34 particles with the Coulomb repulsion 1/r in a periodic 2D cell

34 identical classical particles lie in a periodic cell of area 34, which is a 60° rhombus. They and their images interact by v(r) = 1/r, in a uniform neutralizing background. Enclose e₀, the least value of the energy per particle e.

Bounds, including those on the frustration, are rounded outwards (lower ones down, upper ones up) after allowing for numerical error, which can move even a round value. Gaps come from the printed bounds.

The edges are 6.266, 6.266, and the wave exp(2πik·x) with indices (n₁ n₂) has k² = q/29.445, where q = n₁² + n₂² − n₁n₂. Take Ewald's split v = s + w with s = erfc(√π r)/r, and let a hat denote the Fourier transform. Then e = b + ½ Σ s(r) + ½ Σ m ŵ(k). The first sum is over a particle's partners and images, averaged over particles, and the second over k ≠ 0, with m = |Σ exp(2πik·x)|²/1156. The constant is b = [−ŝ(0) − w(0)]/2 = −2. Both sums are nonnegative, so e₀ ≥ −2.0001.

A Bravais lattice fits if its reciprocal basis has integer indices with determinant ±34. The best found are:
basis | q | first three r (partners) | ½ Σ s | ½ Σ m ŵ | e, at most
(4 6) (3 −4) | 28, 37 | 0.975 (2), 1.121 (2), 1.151 (2) | 0.022715 | 0.022715 | −1.95457
(6 2) (1 6) | 28, 31 | 0.975 (2), 1.026 (2), 1.391 (2) | 0.025302 | 0.025302 | −1.9493
(1 5) (7 1) | 21, 43 | 0.845 (2), 1.208 (2), 1.329 (2) | 0.04331 | 0.04331 | −1.9133
(3 5) (5 −3) | 19, 49 | 0.803 (2), 1.29 (2), 1.329 (2) | 0.0565 | 0.0565 | −1.8870
The best of 304 numerical descents is lower by 0.00011. A particle's nearest partners average 1.41 at 0.97–1.00, 1.06 at 1.02–1.03, 0.18 at 1.06, 0.71 at 1.07–1.08, 0.88 at 1.10–1.12 and 0.53 at 1.14, and its verified energy gives e₀ ≤ −1.95468.

Following Delsarte and Yudin, move a function g(x) = Σ g_k cos(2πk·x)/34 from the first sum to the second. Both stay nonnegative if g lies below s summed over images and g_k ≥ −ŵ(k), and the bound rises by [g₀ − g(0)]/2. Linear programs find g, and Taylor bounds on boxes prove the inequality. Gaps are relative to the 0.0453 between b and the upper bound. Unused waves have g_k = 0, so their ½ Σ m ŵ is dropped, which is listed for the best trial on the same scale. The relaxed (dual) optimum can give an unused wave an impossible m ≤ −0.002, and the first with k² < 5.5 is named.
q up to | waves | lower bound | gap | dropped | violated | seconds
9 | 36 | −1.9949 | 89% | 50% | m(4 2) = −0.23 | 0.2
19 | 72 | −1.9845 | 66% | 49% | m(5 4) = −0.25 | 0.1
31 | 120 | −1.9772 | 50% | 15% | m(7 6) = −0.090 | 0.2
64 | 240 | −1.96016 | 12% | under 0.1% | m(9 7) = −0.087 | 0.2
97 | 360 | −1.95978 | 11% | under 0.1% | m(13 7) = −0.092 | 0.4
148 | 546 | −1.95972 | 11% | under 0.1% | m(14 9) = −0.035 | 0.5
So −1.95972 ≤ e₀ ≤ −1.95468.

Some waves of the best certificate, with m averaged over those related by symmetry (uncertified; 0 means zero within the solvers' tolerance):
indices | number | q | k | ŵ | ŵ + g_k | m, relaxed | m, trial
(1 1) | 6 | 1 | 0.184 | 3.50 | 3.52 | 0 | 7×10⁻⁶
(2 1) | 6 | 3 | 0.319 | 1.33 | 1.33 | 0 | 4×10⁻⁵
(2 2) | 6 | 4 | 0.369 | 0.965 | 0.964 | 0 | 8×10⁻⁶
(3 3) | 6 | 9 | 0.553 | 0.300 | 0.279 | 0 | 6×10⁻⁵
(4 2) | 6 | 12 | 0.638 | 0.172 | 0.146 | 0 | 2×10⁻⁵
(4 3) | 12 | 13 | 0.664 | 0.144 | 0.118 | 0 | 0.0002
(4 4) | 6 | 16 | 0.737 | 0.0877 | 0.0619 | 0 | 0.0011
(5 3) | 12 | 19 | 0.803 | 0.0548 | 0.0304 | 0 | 0.0002
(5 4) | 12 | 21 | 0.845 | 0.0406 | 0.0187 | 0 | 0.0042
(5 5) | 6 | 25 | 0.921 | 0.0227 | 0.00505 | 0 | 0.017
(6 3) | 6 | 27 | 0.958 | 0.0171 | 0.0018 | 0 | 0.0038
(6 4) | 12 | 28 | 0.975 | 0.0149 | 0.00084 | 0 | 0.024
(6 5) | 12 | 31 | 1.026 | 0.00986 | 0 | 0.18 | 0.19
(6 6) | 6 | 36 | 1.106 | 0.00504 | 0 | 0.55 | 0.34
(7 4) | 12 | 37 | 1.121 | 0.00442 | 0 | 0.053 | 0.0079
(7 5) | 12 | 39 | 1.151 | 0.00340 | 0.00038 | 0 | 0.032
(7 6) | 12 | 43 | 1.208 | 0.00203 | 0.0010 | 0 | 0.037
(8 4) | 6 | 48 | 1.277 | 0.00107 | 0.0019 | 0 | 0.0029
(7 7) | 6 | 49 | 1.290 | 0.000948 | 0.0020 | 0 | 0.019
(8 5) | 12 | 49 | 1.290 | 0.000948 | 0.0023 | 0 | 0.0051
Over all waves, and from unrounded values, the trial's ½ Σ (ŵ + g_k) m is 54% of the gap, with 9% from (5 4), and its pairs' s − g is the rest.

The infinite triangular crystal has e = −1.960516. This cell provably frustrates it, by between 0.00079 and 0.0059 per particle.